Raising a 2-RDM bound without knowing the answer: 10 electrons in 8 orbitals of the cation [CH2+]N=NO

The cation CH₃N₂O⁺ (SMILES [CH2+]N=NO, with its heavy atoms numbered from the left). Its heavy atoms lie in the xy plane. Bond lengths in Å: C–N2 1.23; N2–N3 1.18; C–H6 1.09. We keep 10 electrons in 8 localized RHF/cc-pVDZ orbitals, and freeze the other 20. Filled in the mean field: 1 = σ(C–H6), 2 = sp(N3), 3 = πz(N2–N3), 4 = π(C–N2), 5 = pz(O). Empty: 6 = π*(C–N2), 7 = πz*(N2–N3), 8 = σ*(C–H6).

H = Σ h_pq E_pq + ½ Σ (pq|rs)(E_pq E_rs − δ_qr E_ps), where E_pq = a_p†a_q + b_p†b_q, and a and b annihilate up and down electrons. Our bounds are for this finite model, defined by these rounded integrals, with h_pq = h_qp, (pq|rs) = (qp|rs) = (rs|pq) and all others zero. Repulsion integrals under 15 were replaced by their mean field. All energies are in millihartree.
h11 = −3610, h22 = −4248, h33 = −4341, h44 = −4062, h55 = −3551, h66 = −3490, h77 = −3968, h88 = −2627, h12 = −2, h13 = 68, h14 = −5, h15 = −1, h17 = 89, h18 = −271, h24 = −131, h26 = −62, h35 = −119, h37 = −2, h38 = −27, h46 = 362, h57 = 240, h58 = 19, h68 = 1, h78 = 27
(11|11) = 714, (11|22) = 190, (11|33) = 260, (11|44) = 360, (11|55) = 148, (11|66) = 444, (11|77) = 239, (11|88) = 643, (22|22) = 785, (22|33) = 456, (22|44) = 305, (22|55) = 344, (22|66) = 286, (22|77) = 543, (22|88) = 184, (33|33) = 574, (33|44) = 465, (33|55) = 293, (33|66) = 394, (33|77) = 538, (33|88) = 252, (44|44) = 556, (44|55) = 221, (44|66) = 498, (44|77) = 408, (44|88) = 345, (55|55) = 722, (55|66) = 201, (55|77) = 371, (55|88) = 144, (66|66) = 527, (66|77) = 357, (66|88) = 420, (77|77) = 573, (77|88) = 231, (88|88) = 641
(16|16) = 33, (18|18) = 151, (23|23) = 26, (26|26) = 31, (27|27) = 54, (34|34) = 17, (37|37) = 157, (46|46) = 138, (57|57) = 57, (68|68) = 21
(11|15) = −15, (11|17) = 54, (11|18) = 17, (11|24) = −22, (11|26) = −47, (11|37) = 51, (11|38) = −26, (11|46) = 92, (11|57) = −24, (11|78) = 16, (22|13) = 15, (22|17) = −35, (22|18) = 21, (22|24) = 23, (22|26) = 106, (22|35) = 38, (22|37) = −139, (22|38) = 25, (22|46) = −62, (22|57) = −59, (33|17) = −28, (33|18) = 36, (33|24) = 28, (33|26) = 15, (33|37) = 44, (33|38) = 29, (33|46) = −120, (33|57) = −66, (44|13) = −18, (44|18) = 69, (44|26) = −33, (44|35) = −24, (44|37) = 112, (44|46) = −81, (44|57) = −48, (44|78) = 22, (55|17) = −18, (55|26) = 30, (55|37) = −63, (55|46) = −42, (55|57) = 116, (55|58) = −19, (66|18) = 97, (66|26) = −42, (66|35) = −19, (66|37) = 84, (66|57) = −40, (66|78) = 24, (77|17) = −32, (77|18) = 33, (77|24) = 24, (77|26) = 41, (77|37) = −35, (77|38) = 28, (77|46) = −99, (77|57) = −55, (88|17) = 46, (88|18) = −19, (88|24) = −20, (88|26) = −44, (88|37) = 50, (88|38) = −27, (88|46) = 84, (88|57) = −23
(13|37) = −19, (14|16) = 19, (16|68) = 23, (17|46) = 20, (18|46) = 30, (18|78) = 19, (23|27) = −35, (24|46) = −27, (26|37) = −42, (26|46) = −15, (35|37) = −39, (37|46) = −39, (37|78) = 17, (38|46) = −19

We want a good lower bound on the energy E of the lowest singlet, and will compare with a trial state only at the end. The variational 2-RDM (two-electron reduced density matrix) lower bound, or bootstrap, is a semidefinite program. Its unknowns are the one- and two-body moments (expectation values), and it minimizes ⟨H⟩ under conditions that the true state meets. The moments that it finds, the minimizer, need not be those of any state. They can be taken real, and averaged over spin rotations. We start with the sum rules ⟨N⟩ = 10, ⟨E_pq N⟩ = 10⟨E_pq⟩ and ⟨S²⟩ = 0, and with ⟨O†O⟩ ≥ 0 for every O that removes two electrons (the P condition), adds two (Q) or moves one (G). At each step we try further conditions, going on to larger ones, up to a limit, if none gains much. We shortlist them by their results, and from that list keep the cheapest that gains at least three quarters as much as the best.

For orbital 1, say, α1 = a1†a1, β1 = b1†b1, α1′ = 1 − α1, n1 = E11, m1 = 2 − n1, S1 is its spin, and s1 projects on single occupation. Numbers are computed in floating point unless they are called proved. Proved bounds are rounded outwards. Unproved energies and gains can be off by 1 in their last digit, as we round them so that they add up. Working uses the printed numbers, an expectation value given without working uses the unrounded moments, and a 0 may be a small number rounded.

Step 1. P, Q and G give −24277.374. We show a few of the moments, rounded, in units of 10⁻⁴.
moment | meaning | minimizer
n7 | electrons in πz*(N2–N3) | 785
n6 | electrons in π*(C–N2) | 730
m3 | holes in πz(N2–N3) | 665
m3n7 | holes in πz(N2–N3) times electrons in πz*(N2–N3) | 1214
m4n6 | holes in π(C–N2) times electrons in π*(C–N2) | 1056
n6n7 | electrons in π*(C–N2) times electrons in πz*(N2–N3) | 648
S3·S7 | spin correlation of πz(N2–N3) and πz*(N2–N3) | −78
S2·S6 | spin correlation of sp(N3) and π*(C–N2) | −72
S4·S6 | spin correlation of π(C–N2) and π*(C–N2) | −61
E73² | a pair from πz(N2–N3) to πz*(N2–N3) | −3093
E64² | a pair from π(C–N2) to π*(C–N2) | −2899
E81² | a pair from σ(C–H6) to σ*(C–H6) | −1824

Erdahl's T1 condition is ⟨O†O + OO†⟩ ≥ 0 for any sum O of products of three annihilators. The three-body terms cancel. T2 is like T1, but for products of a creator followed by two annihilators. The negative eigenvalues of the whole T1 matrix, over spin orbitals, add up to −1994 in those units, with most weight on products of the orbitals 168 (20%), 347 (10%), 178 (6%) and 166 (5%). Those of T2 add up to −12524, led by 4†18 (3%), 4†16 (3%), 6†37 (3%) and 3†17 (2%).

To find the numbered tests, we scan thousands of simple inequalities at the minimizer, and pick a few that it breaks, favouring short ones with a large estimated gain.

(1) The spin of πz(N2–N3) can couple to σ(C–H6) only while that holds one electron, and S1·S3 is −¾ in a singlet and ¼ in a triplet. So S1·S3 ≤ ¼ s1.
⟨¼ s1 − S1·S3⟩ = ¼(13) − 10 = −6.75, which is impossible.

(2) X = α6 + α8 + β8 − α1′ − β1′ takes integer values, so X(X − 1) ≥ 0.
⟨½X(X − 1)⟩ = ⟨α1′ + β1′ + α1′β1′ − α1′α6 − β1′α6 − α1′α8 − β1′α8 − α1′β8 − β1′β8 + α6α8 + α6β8 + α8β8⟩ = 108 + 108 + 101 − 84 − 86 − 97 − 93 − 93 − 97 + 41 + 43 + 90 = −59, which is impossible.

T2′ extends T2 by letting each of its two squares add its own single annihilators, on any of the same orbitals, to O. Braces limit O to some orbitals. Three sets in braces give the orbitals for each of O's three factors. We can ask that a few orbitals have a positive reduced density matrix, with only the electron numbers and spins that the other orbitals can complete. Its higher moments are new unknowns, shared with any other condition on those orbitals.
A condition's cost is its number of Lagrange multipliers: one for an equation or inequality, and r(r + 1)/2 for each spin block with r rows, which makes 6304 for P, Q and G. Its least eigenvalue is that of its matrix at the current minimizer, in the moments' units, with a row for each distinct product of operators. Its gain is the rise in the bound when we add it and solve again. A density matrix has a row for each allowed state. Higher moments are chosen to make the least eigenvalue as large as possible, even where kept conditions share them.
To search for good orbitals for a type of condition, we estimate the gains of many choices, solve with up to three of the most promising, and list the best. Other candidates may just take the orbitals of a numbered test. In all we solve with 12 conditions, and list 8.
condition | cost | least eigenvalue | gain
(2) alone | 1 | – | 0.552
density matrix of {1,3} | 15 | −4.5 | 0.039
T1 on {1,6,8} | 37 | −35 | 0.699
T2′ on {1,3} | 81 | −13 | 0.031
density matrix of {1,6,8} | 105 | −3.1 | 1.428
T2 on {2,4,6}†{8}{1,7,8} | 141 | −40 | 0.676
density matrices of all pairs | 420 | −4.5 | 0.046
T1 on {7,8}{1,3,8}{1,4,6} | 587 | −47 | 1.551
We keep the density matrix of {1,6,8}, and the bound rises to −24275.946.

Step 2. From here on we mostly pick moments that have changed a lot, or that a test below depends on.
moment | meaning | last minimizer | minimizer
m1m4 | holes in σ(C–H6) times holes in π(C–N2) | 277 | 119
m1n6 | holes in σ(C–H6) times electrons in π*(C–N2) | 340 | 112
n6n8 | electrons in π*(C–N2) times electrons in σ*(C–H6) | 168 | 65
S1·S7 | spin correlation of σ(C–H6) and πz*(N2–N3) | −11 | −23
E64 | an electron from π(C–N2) to π*(C–N2) | 238 | 294

The negative eigenvalues of T1 add up to −1519, led by 168 (12%), 347 (7%), 178 (6%) and 266 (5%). Those of T2 add up to −9566, led by 6†37 (3%), 7†37 (2%), 4†26 (2%) and 7†46 (2%).

(3) This tests the amplitude for moving two electrons from σ(C–H6) and π*(C–N2) to π(C–N2) and πz*(N2–N3) with the T1 operators u = a1a6a8, v = a3a6a8 and w = a4a7a8, writing (u,v) for ⟨u†v + vu†⟩.
(u,u) = ⟨α1α6α8 + α1′α6′α8′⟩ = ⟨α1′ − α1′α6 − α1′α8 + α6α8⟩ = 105 − 28 − 92 + 15 = 0
(v,v) = ⟨α3α6α8 + α3′α6′α8′⟩ = ⟨α3′ − α3′α6 − α3′α8 + α6α8⟩ = 334 − 77 − 52 + 15 = 220
(w,w) = ⟨α4α7α8 + α4′α7′α8′⟩ = ⟨α4′ − α4′α7 − α4′α8 + α7α8⟩ = 274 − 103 − 17 + 66 = 220
(u,v) = ⟨−a3†a1 + a3†a1α6 + a3†a1α8⟩ = −(−37) + (−6) + 0 = 31
(u,w) = ⟨a4†a7†a6a1⟩ = −43
(v,w) = ⟨a4†a7†a6a3⟩ = 32
For O = 7u − v + w, (O,O) = 49(0) + 220 + 220 − 14(31) + 14(−43) − 2(32) = −660, which is impossible.

(4) W = S1·S7 − S1·S3 vanishes unless σ(C–H6) has an unpaired electron. If only orbital 7 has one too, W ≥ −¾, and if only 3 has, W ≥ −¼. If both have, W is 0 in the quartet and ±½√3 in the doublets. So, rounding down, W ≥ −⅞ s1.
⟨⅞ s1 + S1·S7 − S1·S3⟩ = ⅞(24) + (−23) − 12 = −14, which is impossible.

Doublet or quartet limits O to that spin.
We solve with 19 conditions, and list 12. From a long list like this one we also drop some at random, but never the best of all.
condition | cost | least eigenvalue | gain
(3) alone | 1 | – | 0.159
(4) alone | 1 | – | 0.015
(3) with any coefficients | 6 | −13 | 0.163
density matrix of {1,3,7} | 105 | −2.8 | 0.090
T2 on {1}†{1,7,8}{4,6,7,8} | 255 | −14 | 0.174
T1 on {7,8}{1,3,8}{1,4,6} | 587 | −35 | 0.644
T2′ on {1,7,8} | 606 | −27 | 0.350
T1 on {1,3,6,7,8} | 875 | −40 | 0.664
density matrices of {1,3,4,8} and {1,3,7,8} | 1804 | −1.4 | 2.462
T1 on {1,3,4,6,7,8} | 2695 | −42 | 1.441
T1 on {3,8}{1,6,7,8}{1,2,3,4,5,8} | 2821 | −38 | 1.078
quartet T2 on {1,3,4,7,8}†{1,4,6,7,8}{3,4,6,7,8} | 2850 | −39 | 1.292
We keep the density matrices of {1,3,4,8} and {1,3,7,8}, and the bound rises to −24273.484.

Step 3.
moment | meaning | last minimizer | minimizer
m1m3 | holes in σ(C–H6) times holes in πz(N2–N3) | 187 | 38
m1n7 | holes in σ(C–H6) times electrons in πz*(N2–N3) | 296 | 93
n7n8 | electrons in πz*(N2–N3) times electrons in σ*(C–H6) | 249 | 52
E64² | a pair from π(C–N2) to π*(C–N2) | −2843 | −2861
E83E46 | electrons from πz(N2–N3) to σ*(C–H6) and from π*(C–N2) to π(C–N2) | −117 | −66

The negative eigenvalues of T1 add up to −632, led by 168 (15%), 266 (10%), 377 (9%) and 466 (6%). Those of T2 add up to −5068, led by 6†37 (3%), 4†26 (3%), 7†46 (3%) and 3†26 (3%).

We solve with 15 conditions, and list 10.
condition | cost | least eigenvalue | gain
density matrices of {2,3,7}, {2,4,6}, {3,5,7} and {4,5,6} | 420 | −2.1 | 0.401
density matrix of {2,4,6,7} | 902 | −1.4 | 0.688
T1 on {1,3,4,6,7,8} | 2695 | −16 | 0.242
T1 on {1,6,8}{1,2,3,4}{1,2,3,6,7,8} | 3705 | −19 | 0.425
T2′ on {2,3,4,6,7}†{2,3,4}{2,3,6} | 3705 | −39 | 0.496
T1 on {1,2,3,4,5,6,7} | 6958 | −49 | 0.704
T1 on {1,6,7}{1,2,3,6,7,8}{1,2,4,5,6,8} | 7274 | −26 | 0.578
T2′ on {2,3,4,6,7}†{2,3,4,6}{3,4,6,7} | 9150 | −77 | 0.880
all of T1 | 15792 | −50 | 1.365
T2 on {2,3,4,5,6,7}†{2,4,6,7}{2,3,4,5,6,7} | 22098 | −81 | 1.122
We keep all of T1, and the bound rises to −24272.119.

Step 4. The unit is now 10⁻⁵.
moment | meaning | last minimizer | minimizer
m4 | holes in π(C–N2) | 5259 | 5130
n6 | electrons in π*(C–N2) | 6986 | 6553
n6n7 | electrons in π*(C–N2) times electrons in πz*(N2–N3) | 4687 | 2572
S4·S7 | spin correlation of π(C–N2) and πz*(N2–N3) | −261 | −43
E24E64 | electrons from π(C–N2) to sp(N3) and from π(C–N2) to π*(C–N2) | −1135 | −963

The whole T1 matrix has hardly any negative part. The negative eigenvalues of T2 add up to −12748, led by 3†27 (4%), 4†46 (3%), 3†37 (3%) and 2†37 (3%).

(5) X = α2′ + α4′ + β6 − β4′ − α6 takes integer values, so X(X − 1) ≥ 0.
⟨½X(X − 1)⟩ = ⟨β4′ + α6 + α2′α4′ − α2′β4′ − α2′α6 + α2′β6 − α4′β4′ − α4′α6 + β4′α6 + α4′β6 − β4′β6 − α6β6⟩ = 2565 + 3277 + 25 − 144 − 725 + 290 − 2152 − 2562 + 2275 + 2275 − 2562 − 2580 = −18, which is impossible.

The stability condition is ⟨[O†, [H, O]]⟩ ≥ 0 for every combination O of the E_pq, which keeps N and S and so can't lower the energy.
We solve with 10 conditions, and list 7.
condition | cost | least eigenvalue | gain
(5) alone | 1 | – | 0.009
density matrices of all pairs | 420 | 0.32 | 0.000
density matrix of {2,4,6,7} | 902 | −1.3 | 0.097
stability condition | 2080 | – | 0.000
T2′ on {2,3,4,6} | 2928 | −26 | 0.029
T1 on {1,2,3,4,5,6,7} | 6958 | 0.75 | 0.000
T2 on {2,3,4,5,6,7}†{2,4,6,7}{2,3,4,5,6,7} | 22098 | −139 | 0.359
The last addition has cut the gain of the density matrix of {2,4,6,7} from 0.688 to 0.097. We keep T2 on {2,3,4,5,6,7}†{2,4,6,7}{2,3,4,5,6,7}, and the bound rises to −24271.760.

We stop here, as the conditions' gains have become small next to their total so far.

How much is still missing? The bound has risen by 5.614, while the sum of T2's negative eigenvalues, in units of 10⁻⁴, has gone from −12524 to −693. But that sum can't see what T2 itself misses, so a small one doesn't mean a small gap. To know, we need an upper bound.
A configuration lists the number of electrons in each orbital. The upper bound comes from a trial state, here the lowest singlet eigenvector, at −24269.440. Its main configurations, with their weights rounded down, are 22222000 92.7%, 22022020 2.3%, 22202200 1.9%, 02222002 0.66%, 21122110 0.51%, 21212200 0.21%. So the gap was 7.934 and is now 2.320, with 71% of it closed.

These four additions cost 39799. Leaving out each addition in turn would lose 0.014, 0.539, 0.602 and 0.359. For comparison, P, Q and G would leave 3.221 with all of T1 at a cost of 15792, or 0.356 with all of T2′ at a cost of 164856.

For the conditions that we kept, the Lagrange multipliers write H as a constant plus terms with nonnegative expectation values (a sum-of-squares certificate, too long to print). Rounding them and the trial state, checking in exact arithmetic and rounding the result outwards proves −24271.760 ≤ E ≤ −24269.439.
Evaluating the certificate in the trial state shows where the remaining gap is, rounded so as to add up: 0.017 in P, 0.237 in Q, 0.973 in G, 0.037 in the density matrix of {1,6,8}, 0.185 in the density matrices of {1,3,4,8} and {1,3,7,8}, 0.400 in all of T1 and 0.471 in T2 on {2,3,4,5,6,7}†{2,4,6,7}{2,3,4,5,6,7}.